Free energy of a mixed-spin Heisenberg cluster on an open chain of 9

Quantum spins a, c, e, g, i of size 1 and b, d, f, h of size 1/2 have H = ΣJ S·S′ = a·b + c·d + e·f + g·h + 3 (b·c + d·e + f·g + h·i). With ħ and Boltzmann's constant 1, bound F = −T ln Z at T = 3.

Bounds are rounded outwards (lower ones down, upper ones up), and the gaps between them come from the printed numbers.

There are 3⁵ × 2⁴ = 3888 states. With X = S(S + 1) = 2 and 3/4, the means mₙ of Hⁿ over them are m₁ = 0, m₂ = ΣJ²XX′/3 = (4×(3/4)×2 + 4×9×(3/4)×2)/3 = 20 and, with no triangles, m₃ = −ΣJ³XX′/6 = −(4×(3/4)×2 + 4×27×(3/4)×2)/6 = −28. Exact integer traces give the next ones as 4185/4, −18125/4, 1364209/16, −10550043/16.

Adding angular momenta, a·b ≥ −1, 3 b·c ≥ −3, c·d ≥ −1, 3 d·e ≥ −3, e·f ≥ −1, 3 f·g ≥ −3, g·h ≥ −1 and 3 h·i ≥ −3, so H ≥ −16. Parallel spins give the ceiling 8.

Z/3888 is the mean over the spectrum of φ(x) = exp(−(1/3)x), whose derivatives alternate in sign. A Gauss, Radau or Lobatto rule replaces the spectrum by a few weighted nodes with the same first K moments. It fixes none, one or both of those two ends as nodes, and the others are the roots of an orthogonal polynomial. By Hermite's remainder it overestimates Z if it has a node at −16, and otherwise underestimates it.
K = 2: Radau gives (5/69) φ(−16) + (64/69) φ(5/4) ≈ 15.01 + 0.61, so F ≥ −33.043.
   Radau gives (16/21) φ(−5/2) + (5/21) φ(8) ≈ 1.753 + 0.017, so F ≤ −26.509.
K = 3: Lobatto gives (23/798) φ(−16) + 0.79246 φ(−11/9) + (89/498) φ(8) ≈ 5.9698 + 1.1910 + 0.0124, so F ≥ −30.709.
   Gauss, from the roots of 5x² + 7x − 100, gives 0.42268 φ((−7 − √2049)/10) + 0.5773 φ((−7 + √2049)/10) ≈ 2.4134 + 0.1612, so F ≤ −27.634.
K = 4: Radau, from the roots of 1424x² − 1244x − 24433, gives 0.0112412 φ(−16) + 0.52463 φ(−3.7284) + 0.4641 φ(4.602) ≈ 2.3284 + 1.8180 + 0.1001, so F ≥ −29.136.
   Radau, from the roots of 368x² + 2134x − 3313, gives 0.2400 φ(−7.072) + 0.6515 φ(1.273) + 0.1085 φ(8) ≈ 2.535 + 0.426 + 0.008, so F ≤ −28.061.
K = 5: Lobatto, from the roots of 302672x² + 1017376x − 3626617, gives 0.0054576 φ(−16) + 0.33577 φ(−5.5286) + 0.57032 φ(2.1673) + 0.08845 φ(8) ≈ 1.13042 + 2.12026 + 0.27693 + 0.00615, so F ≥ −28.585.
   Gauss, from the roots of x³ + 4.129x² − 46.53x − 54.58, gives 0.12458 φ(−8.739) + 0.57436 φ(−1.095) + 0.30106 φ(5.705) ≈ 2.294 + 0.827 + 0.045, so F ≤ −28.254.
K = 6: Radau, from the roots of x³ + 1.22337x² − 43.9936x − 4.72520, gives 0.002678 φ(−16) + 0.19402 φ(−7.2233) + 0.55703 φ(−0.10712) + 0.2463 φ(6.107) ≈ 0.5547 + 2.1554 + 0.5773 + 0.0322, so F ≥ −28.397.
   Radau, from the roots of x³ + 9.176988x² − 17.25899x − 100.0254, gives 0.071481 φ(−9.8997) + 0.45083 φ(−2.8377) + 0.41323 φ(3.5605) + 0.064459 φ(8) ≈ 1.938 + 1.161 + 0.126 + 0.004, so F ≤ −28.313.

Twenty traces took 22 s. Gaps are relative to −T ln 3888 − F, which is 3.54 at the last row's midpoint, and K = 11 is skipped.
K | F ≥ | F ≤ | gap
6 | −28.397 | −28.313 | 2.4%
7 | −28.356 | −28.335 | 0.59%
8 | −28.3426 | −28.3389 | 0.10%
9 | −28.34073 | −28.34000 | 0.021%
10 | −28.34025 | −28.34013 | 0.0034%
12 | −28.3401548 | −28.3401535 | 3.7×10⁻⁵%
For the lower bound at K = 6, the floor −13.00 from a certified diagonalization gives −28.360.

Lieb's coherent-state bounds put Z/3888 between those of classical spins of lengths S and S + 1. On this tree they are products of sinh(u)/u over bonds, where u is |J|/T times the two lengths. The shorter spins have u = 1/6 (×4), 1/2 (×4) and the longer ones 1 (×4), 3 (×4), so −41.21 ≤ F ≤ −25.34.

The susceptibility has χT = tr M²e^(−H/T)/Z, with M = ΣSᶻ. The same rules bound that trace, on the spectrum weighted by M², and it is divided by the opposite bound on Z. The mean of M² over all states is ΣX/3 = 13/3, that of M²H is (2/9)ΣJXX′ = 16/3, and higher powers of H give 521/6, 973/6, 12161/3, 6176/3. With K = 12:
T | F ≥ | F ≤ | χT ≥ | χT ≤
12 | −100.050 | −100.049 | 3.893 | 3.894
6 | −51.355 | −51.354 | 3.476 | 3.477
3 | −28.341 | −28.340 | 2.792 | 2.793
3/2 | −18.812 | −18.810 | 2.141 | 2.146
3/4 | −15.52 | −15.42 | 1.87 | 2.53